Handy–Bessis bounds for the well 2x⁸ − 0.5x⁶ − x⁵

A particle on the whole line has H = ½p² + V, with V = 2x⁸ − 0.5x⁶ − x⁵ and ħ = m = 1. Bound the lowest level, E₀.

Bounds, including derived ones, are rounded outwards (lower ones down, upper ones up). Widths come from the printed numbers.

The lowest state has no node, so μₜ = ∫xᵗψ dx are the moments of a positive measure. For a test function h, (H − E)h = R with
  R = −0.5h″ + (2x⁸ − 0.5x⁶ − x⁵ − E)h.
At E = E₀, ∫Rψ dx = 0. Taking h = xᵗ gives
  2μₜ₊₈ − 0.5μₜ₊₆ − μₜ₊₅ − Eμₜ − 0.5t(t − 1)μₜ₋₂ = 0
With μ₀ = 1, in terms of E, μ₁, μ₂, μ₃, μ₅, μ₆ and μ₇,
  μ₈ = 0.5E + 0.5μ₅ + 0.25μ₆
  μ₉ = 0.5Eμ₁ + 0.5μ₆ + 0.25μ₇
  μ₁₀ = (8 + 2E + 8Eμ₂ + 2μ₅ + μ₆ + 8μ₇)/16
  μ₁₁ = (4E + 24μ₁ + 2Eμ₁ + 8Eμ₃ + 4μ₅ + 4μ₆ + μ₇)/16

Their Hankel matrix must be positive. For instance,
  μ₆μ₈ − μ₇² = 0.5Eμ₆ + 0.5μ₅μ₆ + 0.25μ₆² − μ₇² ≥ 0
Where that fails, some h has R > 0, which the integral above forbids at E₀. At E = 0.3,
  h = x⁴ − x³ − 7x² + 3x + 15
  h″ = 12x² − 6x − 14
  R = 2x¹² − 2x¹¹ − 14.5x¹⁰ + 5.5x⁹ + 34.5x⁸ + 5.5x⁷ − 10.5x⁶ − 15x⁵ − 0.3x⁴ + 0.3x³ − 3.9x² + 2.1x + 2.5
R is positive, with minimum 0.13 at x ≈ 0.793. As h > 0 too, the local energy E + R/h exceeds E, and E₀ > 0.3 (Barta).
At E = 1,
  h = x⁶ − 10x⁴ + x³ + 36x² − 3x − 36.3
  h″ = 30x⁴ − 120x² + 6x + 72
  R = 2x¹⁴ − 20.5x¹² + x¹¹ + 77x¹⁰ + 3.5x⁹ − 91.6x⁸ − 34.5x⁷ + 20.15x⁶ + 36.3x⁵ − 5x⁴ − x³ + 24x² + 0.3
R is positive, with minimum 0.30 at x = 0. Here h changes sign at x ≈ −1.21 and 1.33. Kept only where h < 0, so that hR < 0, the test function is a trial state of energy below E, so E₀ < 1.
The table has the best bounds found as more moments are used, each with an exactly checked h. Diagonalization guides the search for E. The interval's width is relative to the first excitation energy, E₁ − E₀ ≈ 2.18.

moments up to | matrix size | E₀ | width | seconds
x⁸ | 5 | ≥ −0.2 | — | 0.02
x¹⁰ | 6 | ≥ −0.2 | — | 0.02
x¹² | 7 | ≥ 0.42 | — | 0.02
x¹⁴ | 8 | [0.65, 0.96] | 0.14 | 0.03
x¹⁶ | 9 | [0.67, 0.82] | 0.069 | 0.04
x²⁰ | 11 | [0.724, 0.762] | 0.017 | 0.06
x²⁴ | 13 | [0.735, 0.7429] | 0.0036 | 0.09
x²⁸ | 15 | [0.74063, 0.7421] | 6.7×10⁻⁴ | 0.1
x³² | 17 | [0.74080, 0.74106] | 1.2×10⁻⁴ | 0.2
x⁴⁰ | 21 | [0.7409884, 0.7409947] | 2.9×10⁻⁶ | 0.3

Any positive factor may multiply both the measure and the test function, which changes the recursion. With moments up to x¹⁶, and factors scaled to the diagonalized state's size:

factor | E₀ | width
exp(−0.4x²) | [0.68, 0.85] | 0.078
exp(−x²) | [0.68, 0.87] | 0.087
exp(−3x²) | [0.67, 0.86] | 0.087
exp(−0.4x⁴) | [0.730, 0.84] | 0.050
exp(−x⁴) | [0.720, 0.85] | 0.060
exp(−2x⁴) | ≤ 1.08 | —

With the factor exp(−0.4x⁴),
  R = −0.5h″ + 1.6x³h′ + (2x⁸ − 1.78x⁶ − x⁵ + 2.4x² − E)h
  2μₜ₊₈ − 1.78μₜ₊₆ − μₜ₊₅ + 0.8(2t + 3)μₜ₊₂ − Eμₜ − 0.5t(t − 1)μₜ₋₂ = 0
At E = 0.726,
  h = x⁸ − 0.3x⁷ − 4.5x⁶ + 0.3x⁵ + 8.1x⁴ − 0.2x³ − 12.4x² + 2.08x + 16.9
  h′ = 8x⁷ − 2.1x⁶ − 27x⁵ + 1.5x⁴ + 32.4x³ − 0.6x² − 24.8x + 2.08
  h″ = 56x⁶ − 12.6x⁵ − 135x⁴ + 6x³ + 97.2x² − 1.2x − 24.8
  R = 2x¹⁶ − 0.6x¹⁵ − 10.78x¹⁴ + 0.134x¹³ + 24.51x¹² + 3.566x¹¹ − 24.318x¹⁰ − 7.664x⁹ + 1.346x⁸ + 12.0354x⁷ + 14.385x⁶ − 12.2578x⁵ − 7.8206x⁴ + 5.4652x³ + 0.9624x² − 0.91008x + 0.1306
R is positive, with minimum 0.0061 at x ≈ 0.658. Also h > 0, so E₀ > 0.726.
At E = 1.5,
  h = x² − 0.4x − 1.7
  h′ = 2x − 0.4
  h″ = 2
  R = 2x¹⁰ − 0.8x⁹ − 5.18x⁸ − 0.288x⁷ + 3.426x⁶ + 1.7x⁵ + 5.6x⁴ − 1.6x³ − 5.58x² + 0.6x + 1.55
R is positive, with minimum 0.20 at x ≈ −0.652. Here h changes sign at x ≈ −1.12 and 1.52, so E₀ < 1.5.

moments up to | E₀ with this factor | width | seconds
x⁸ | ≥ −0.1 | — | 0.01
x¹⁰ | [−0.1, 1.3] | 0.64 | 0.02
x¹² | [0.52, 1.19] | 0.31 | 0.03
x¹⁴ | [0.52, 0.84] | 0.15 | 0.03
x¹⁶ | [0.730, 0.84] | 0.050 | 0.04
x²⁰ | [0.7397, 0.7429] | 0.0015 | 0.07
x²⁴ | [0.74061, 0.74126] | 3.0×10⁻⁴ | 0.1
x²⁸ | [0.740957, 0.741005] | 2.2×10⁻⁵ | 0.1
x³² | [0.7409877, 0.7409948] | 3.3×10⁻⁶ | 0.2
x⁴⁰ | [0.74099257, 0.74099264] | 3.2×10⁻⁸ | 0.4

Let E* be the lowest level for V = 2x⁸ − 0.5x⁶ − 0.5x⁵. With test functions exp(−0.4x⁴) h,
  R = −0.5h″ + 1.6x³h′ + (2x⁸ − 1.78x⁶ − 0.5x⁵ + 2.4x² − E)h
  2μₜ₊₈ − 1.78μₜ₊₆ − 0.5μₜ₊₅ + 0.8(2t + 3)μₜ₊₂ − Eμₜ − 0.5t(t − 1)μₜ₋₂ = 0
  μ₈ = 0.5E − 1.2μ₂ + 0.25μ₅ + 0.89μ₆
  μ₉ = 0.5Eμ₁ − 2μ₃ + 0.25μ₆ + 0.89μ₇
  μ₁₀ = (5000 + 4450E − 10680μ₂ + 5000Eμ₂ − 28000μ₄ + 2225μ₅ + 7921μ₆ + 2500μ₇)/10000
At E = 0.5,
  h = x⁴ − 5x² + x + 9.8
  h′ = 4x³ − 10x + 1
  h″ = 12x² − 10
  R = 2x¹² − 11.78x¹⁰ + 1.5x⁹ + 28.5x⁸ + 0.72x⁷ − 9.144x⁶ − 4.9x⁵ − 28.5x⁴ + 4x³ + 20.02x² − 0.5x + 0.1
R is positive, with minimum 0.097 at x ≈ 0.0124. Also h > 0, so E* > 0.5.
At E = 0.9,
  h = x⁶ − 3x⁴ + 7x² − 0.5x − 9.4
  h′ = 6x⁵ − 12x³ + 14x − 0.5
  h″ = 30x⁴ − 36x² + 14
  R = 2x¹⁴ − 7.78x¹² − 0.5x¹¹ + 19.34x¹⁰ + 0.5x⁹ − 19.26x⁸ − 2.61x⁷ − 10.318x⁶ + 4.7x⁵ + 26.9x⁴ − 2x³ − 10.86x² + 0.45x + 1.46
R is positive, with minimum 0.10 at x ≈ −0.514. Here h changes sign at x ≈ −1.34 and 1.42, so E* < 0.9.
Moments up to x⁴⁰ put E* in [0.75801591, 0.75801596], and E* − E₀ in [0.01702327, 0.01702339].